Testing seven moments of four fermion modes

The c are fermion operators, and n = c†c. Does any state have these means?
  (a) ⟨n₁⟩ = 1, ⟨n₂⟩ = 0.74, ⟨n₁n₄⟩ = 0.46, ⟨n₂n₃⟩ = 0.66, ⟨c†₁c₄⟩ = 0.04, ⟨c†₂c₃⟩ = −0.2, ⟨c†₁c†₃c₄c₂⟩ = 0.2
  (b) ⟨n₁⟩ = 0.65, ⟨n₂⟩ = 0.2, ⟨n₁n₄⟩ = 0.25, ⟨n₂n₃⟩ = 0.05, ⟨c†₁c₄⟩ = −0.2, ⟨c†₂c₃⟩ = 0.35, ⟨c†₁c†₃c₄c₂⟩ = 0.2
  (c) ⟨n₁⟩ = 1, ⟨n₂⟩ = 0.2, ⟨n₁n₄⟩ = 0.5, ⟨n₂n₃⟩ = 0.1, ⟨c†₁c₄⟩ = −0.1, ⟨c†₂c₃⟩ = 0.3, ⟨c†₁c†₃c₄c₂⟩ = −0.15
  (d) ⟨n₁⟩ = 0.85, ⟨n₂⟩ = 0.1, ⟨n₁n₄⟩ = 0.8, ⟨n₂n₃⟩ = 0.05, ⟨c†₁c₄⟩ = 0.05, ⟨c†₂c₃⟩ = −0.05, ⟨c†₁c†₃c₄c₂⟩ = 0.05

(a) For A = x₁ + x₂·c†₃c₂ + x₃·c†₄c₁ with real x, every state has ⟨A†A⟩ = xᵀMx ≥ 0 (the G condition). Here Mᵢⱼ is the real part of ⟨Oᵢ†Oⱼ⟩, for the operators O in A. The given means are real, so the adjoint of each operator has the same mean:
  M₁₁ = 1; M₁₂ = ⟨c†₂c₃⟩; M₁₃ = ⟨c†₁c₄⟩
  M₂₂ = ⟨n₂⟩ − ⟨n₂n₃⟩; M₂₃ = −⟨c†₁c†₃c₄c₂⟩
  M₃₃ = ⟨n₁⟩ − ⟨n₁n₄⟩
With the given numbers, M = [[1, −0.2, 0.04], [−0.2, 0.08, −0.2], [0.04, −0.2, 0.54]]. No principal 2 × 2 minor is negative. Completing squares,
  50xᵀMx = (−5x₁ + 2x₂ − 5x₃)² + (1/2)(−23x₁ + 2x₃)² − (479/2)x₁².

The squared forms are independent, so a negative coefficient makes xᵀMx negative for some x, and no state has these means. For example, A = 1 + 3c†₃c₂ + c†₄c₁ demands 1 + ⟨n₁⟩ + 9⟨n₂⟩ + 2⟨c†₁c₄⟩ + 6⟨c†₂c₃⟩ − ⟨n₁n₄⟩ − 9⟨n₂n₃⟩ − 6⟨c†₁c†₃c₄c₂⟩ ≥ 0, but 1 + 1 + 9·0.74 + 2·0.04 + 6·(−0.2) − 0.46 − 9·0.66 − 6·0.2 = −0.06.

(b) With the given numbers, M = [[1, 0.35, −0.2], [0.35, 0.15, −0.2], [−0.2, −0.2, 0.4]]. Completing squares,
  20xᵀMx = 2(−x₁ − x₂ + 2x₃)² + (5x₁ + x₂)² − 7x₁².

No state has these means: A = 1 − 3c†₃c₂ − c†₄c₁ demands 1 + ⟨n₁⟩ + 9⟨n₂⟩ − 2⟨c†₁c₄⟩ − 6⟨c†₂c₃⟩ − ⟨n₁n₄⟩ − 9⟨n₂n₃⟩ − 6⟨c†₁c†₃c₄c₂⟩ ≥ 0, but 1 + 0.65 + 9·0.2 − 2·(−0.2) − 6·0.35 − 0.25 − 9·0.05 − 6·0.2 = −0.15.

(c) With the given numbers, M = [[1, 0.3, −0.1], [0.3, 0.1, 0.15], [−0.1, 0.15, 0.5]]. Completing squares,
  20xᵀMx = (1/2)(6x₁ + 2x₂ + 3x₃)² + (11/2)(−2x₁ + x₃)² − 20x₁².

No state has these means: A = 1 − 2c†₃c₂ + c†₄c₁ demands 1 + ⟨n₁⟩ + 4⟨n₂⟩ + 2⟨c†₁c₄⟩ − 4⟨c†₂c₃⟩ − ⟨n₁n₄⟩ − 4⟨n₂n₃⟩ + 4⟨c†₁c†₃c₄c₂⟩ ≥ 0, but 1 + 1 + 4·0.2 + 2·(−0.1) − 4·0.3 − 0.5 − 4·0.1 + 4·(−0.15) = −0.1.

(d) With the given numbers, M = [[1, −0.05, 0.05], [−0.05, 0.05, −0.05], [0.05, −0.05, 0.05]]. Completing squares,
  20xᵀMx = (−x₁ + x₂ − x₃)² + 19x₁².

No square has a negative coefficient, which proves nothing by itself. But the means are those of |1010⟩ + 4|1001⟩ + |0110⟩ + |0101⟩ − |0011⟩ (created in the order of the modes), of squared norm 20.